Replacing the long-range repulsion in tetramethyleneethane by a short-range lower bound

The molecule is C₆H₈, with the SMILES [CH2]C(=C)C([CH2])=C. Its six carbons, numbered in that order, have one π orbital each, and the five bonds are 1–2–3, 4–5, 2–4 and 4–6. The Hamiltonian is H = −t Σ hᵢⱼ + U Σ nᵢ↑nᵢ↓ + Σ Vᵢⱼ(nᵢ − 1)(nⱼ − 1), where hᵢⱼ = Σσ (c†ᵢσ cⱼσ + h.c.) hops along a bond. Here t = 2.4 eV and U = 8 eV. The geometry is idealized as flat, with bonds of 1.4 Å and 120° angles; 1–2–4–5 is trans. The last sum has each pair of atoms once. At r Å apart, Vᵢⱼ is the screened form U/(2√(1 + 0.6117r²)) rounded to 0.01 eV, which at the shortest distances gives 2.70 eV at 1.40 Å, 1.87 eV at 2.42 Å and 1.66 eV at 2.80 Å.

E₀ is the lowest energy of this finite Pariser–Parr–Pople model with six π electrons. How much of the repulsion can a short-range model keep, while staying below it as an operator?

Bounds are rounded outwards (lower ones down, upper ones up, after a tiny safety margin that can shift even round values), and the uniform repulsion W is rounded down. Errors come from the printed numbers.

Up to one-body terms the repulsion is ½Σᵢⱼ Vᵢⱼnᵢnⱼ, with Vᵢᵢ = U. Its rows for inequivalent atoms are:
atom 1: 8.00, 2.70, 1.87, 1.87, 1.31, 1.66
atom 2: 2.70, 8.00, 2.70, 2.70, 1.87, 1.87

Put xᵢ = nᵢ − 1, so that Σxᵢ = 0; all eigenvalues below are on such neutral vectors. If V − W is positive semidefinite on them, dropping ½x·(V − W)x can only lower the energy. This is Onsager's argument, and it leaves the repulsion W and a one-body potential. The simpler model's ground state, tried in the full H, also gives an upper bound. A uniform on-site W can be as large as V's least eigenvalue, 4.680 eV, whose charge pattern is (0.23, −0.63, 0.23, 0.63, −0.23, −0.23). With W = 4.67 eV, the dropped term's mean in H's numerical ground state is spread over V's eigenvectors as follows.

eigenvalue v | ⟨x²⟩ along it | ½(v − 4.67)⟨x²⟩
4.680 | 0.5163 | 0.003
5.320 | 0.4395 | 0.143
5.780 | 0.2184 | 0.121
6.480 | 0.2124 | 0.192
7.520 | 0.0596 | 0.085

A small semidefinite program then chooses, for each of two ranges, a W that is positive semidefinite on neutral vectors and makes that mean nearly least, and V − W ⪰ 0 is checked exactly after rounding. The table has one entry of each symmetry class where some W isn't 0.

atom or pair | V | W on-site | W up to one bond
1 | 8.00 | 5.77 | 5.78
2 | 8.00 | 4.08 | 5.51
1–2 | 2.70 | 0 | 0.45
2–4 | 2.70 | 0 | 0.47

Each interacting model's energy is certified by Cholesky factorization in every spin sector, in about 0.01 s. The best determinant found, which breaks spin symmetry with |n↑ − n↓| up to 0.74, gives −8.358 eV, which is 0.753 eV above the last row's upper bound. Errors are measured from that bound, as shares of this correlation energy.

W | largest eigenvalue of V − W | dropped term's mean in H's state | Σ⟨nᵢ↑nᵢ↓⟩ in the simpler model | E₀ ≥ | E₀ ≤ | lower bound's error
none (Hartree) | 7.52 | 3.921 | degenerate | −14.401 | – | 703%
uniform on-site | 2.85 | 0.544 | 0.79 | −9.691 | −9.072 | 77%
on-site | 2.35 | 0.338 | 0.75 | −9.463 | −9.096 | 47%
up to one bond | 1.38 | 0.119 | 0.74 | −9.233 | −9.107 | 16%
all of V | 0.00 | 0.000 | 0.72 | −9.112 | −9.111 | –

Cutting V off in the fluctuations x, while keeping the one-body potential, isn't safe. Taking U alone or U and the bonds' Vᵢⱼ as W leaves least eigenvalues of −3.32 and −3.25 eV in V − W, and gives energies of about −7.476 and −8.991 eV, both above E₀.